How a Zeeman field on Cl5 polarizes the rest of chloroprene

Chloroprene, C₄H₅Cl, is the planar all-trans zigzag CH₂–C(Cl)–CH–CH₂, numbered 1 to 4 in that order, with Cl5 on C2. Its chain bonds lie in the yz plane at ±30° to +y, with the even atoms towards +z, and all its angles are 120°. It has C1–C2 = 1.35, C2–C3 = 1.47, C3–C4 = 1.35, C2–Cl5 = 1.75 and C–H = 1.09 Å. Ĥ is the Coulomb Hamiltonian of 6 π electrons (40 more are frozen) in 5 orbitals: π₁² π₂² π₃² of Hartree–Fock (RHF) in cc-pVDZ, and the 2 virtual π combinations closest to the STO-3G space. Its rounded integrals define a finite-basis problem, not the continuum one. Energies are in Eh, with totals counted from E(RHF) = −613.849 Eh. The Fock levels are π₁ −0.523 (53% on Cl5), π₂ −0.417 (40% on Cl5), π₃ −0.328 (35% on C1), π₄ 0.201 (34% on C1) and π₅ 0.358 (34% on C3). Percentages are uncertified weights of orbitals on atoms and, below, of vectors in excitations i → a of the RHF determinant (only the largest are listed).

ψ is the lowest of 50 ¹A′ states (in Cs), with energy E₀. Let O_b be the π spin S_z on atom b, in Löwdin-orthogonalized projections of the valence STO-3G functions. Adding −εO_a to Ĥ, where a is Cl5, changes ⟨O_b⟩ by εR_b to first order. Bound R_b, first when b is C3. Bounds are rounded outwards. Widths are taken from the printed bounds; other table entries, intermediate steps and diagnostics use unrounded values.

As an exception, the self-response's ratio to the uncoupled one comes from the printed numbers. Its range is rounded outwards.

R_b = 2⟨f|K⁻¹|g⟩, where K = Ĥ − E₀, and f and g are O_aψ and O_bψ, both triplets. An untimed diagonalization, then verified, supplies ψ and the gap in K ⪰ Δ for each symmetry in which f has a part:
symmetry | states | lowest state | Δ | f consists of | ‖f‖ | ‖g‖ | ⟨f, g⟩
³A′ | 45 | 82% π₃ → π₄ | 0.174 | 30% π₁ → π₅ and 23% π₂ → π₅ | 0.0958 | 0.4067 | −0.0007

For any x and y, with residuals r = f − Kx and s = g − Ky, J = ⟨f, y⟩ + ⟨x, s⟩ is off by ⟨r|K⁻¹|s⟩. As ‖2K⁻¹ − 1/Δ‖ ≤ 1/Δ, R_b lies in 2J + (⟨r, s⟩ ± ‖r‖‖s‖)/Δ (Barnsley–Robinson). With x = y = 0 this is (−0.0006704 ± 0.09576×0.4067)/0.174 ≈ [−0.23, 0.22]. Taking x = f/ω, with f's mean excitation energy ω = 0.534, and y likewise, gives −0.0060 + (0.0005560 ± 0.01904×0.1831)/0.174 ≈ [−0.023, 0.018]. Later rows make J stationary in larger spaces: the span of O_cψ over all atoms c, or excitations of the determinant. Widths are relative to the uncertified R_b = −0.00759.
x and y | dimension | ms | 2J | centre shift | ± | R_b | relative width | R_a
x = y = 0 | 0 | 0.4 | 0 | −0.004 | 0.224 | [−0.23, 0.22] | 5930% | [0.00, 0.11]
x ∝ f, y ∝ g | 1 | 0.5 | −0.006 | 0.0032 | 0.02 | [−0.023, 0.018] | 540% | [0.0343, 0.0386]
span of all O_cψ | 4 | 0.8 | −0.00877 | 0.00189 | 0.00462 | [−0.0115, −0.0022] | 123% | [0.0354, 0.0384]
singles | 6 | 0.6 | −0.006 | −0.004 | 0.086 | [−0.10, 0.08] | 2370% | [0.031, 0.060]
up to doubles | 24 | 0.5 | −0.005 | −0.005 | 0.072 | [−0.09, 0.07] | 2110% | [0.033, 0.054]
up to triples | 42 | 0.6 | −0.007602 | 0.000066 | 0.000073 | [−0.00762, −0.00746] | 2.1% | [0.03624, 0.03654]

The 4 vectors made from the correlated ψ give an interval 17 times narrower than the 24 excitations of the determinant.

For all atoms, beside the uncertified sum over uncoupled RHF orbitals:
b | bonds from Cl5 | ⟨f, g⟩ | uncoupled | x ∝ f, y ∝ g | span of all O_cψ | up to triples | first of all the trial spaces to fix the sign
Cl5 | 0 | 0.0092 | 0.025 | [0.0343, 0.0386] | [0.0354, 0.0384] | [0.03624, 0.03654] | x ∝ f, y ∝ g
C2 | 1 | −0.0037 | −0.005 | [−0.006, 0.040] | [0.0216, 0.0307] | [0.02502, 0.02599] | span of all O_cψ
C1 | 2 | −0.0053 | −0.020 | [−0.076, −0.051] | [−0.072, −0.061] | [−0.06511, −0.06436] | x ∝ f, y ∝ g
C3 | 2 | −0.0007 | −0.001 | [−0.023, 0.018] | [−0.0115, −0.0022] | [−0.00762, −0.00746] | span of all O_cψ
C4 | 3 | 0.0004 | 9×10⁻⁵ | [−0.005, 0.018] | [0.0055, 0.0145] | [0.01028, 0.01048] | span of all O_cψ

Alternation of the sign with the number of bonds provably fails at C2, C1, C3 and C4. The uncoupled estimate has the wrong sign at C2. By the best bounds on R_a, the self-response is 1.44 to 1.47 times the uncoupled one.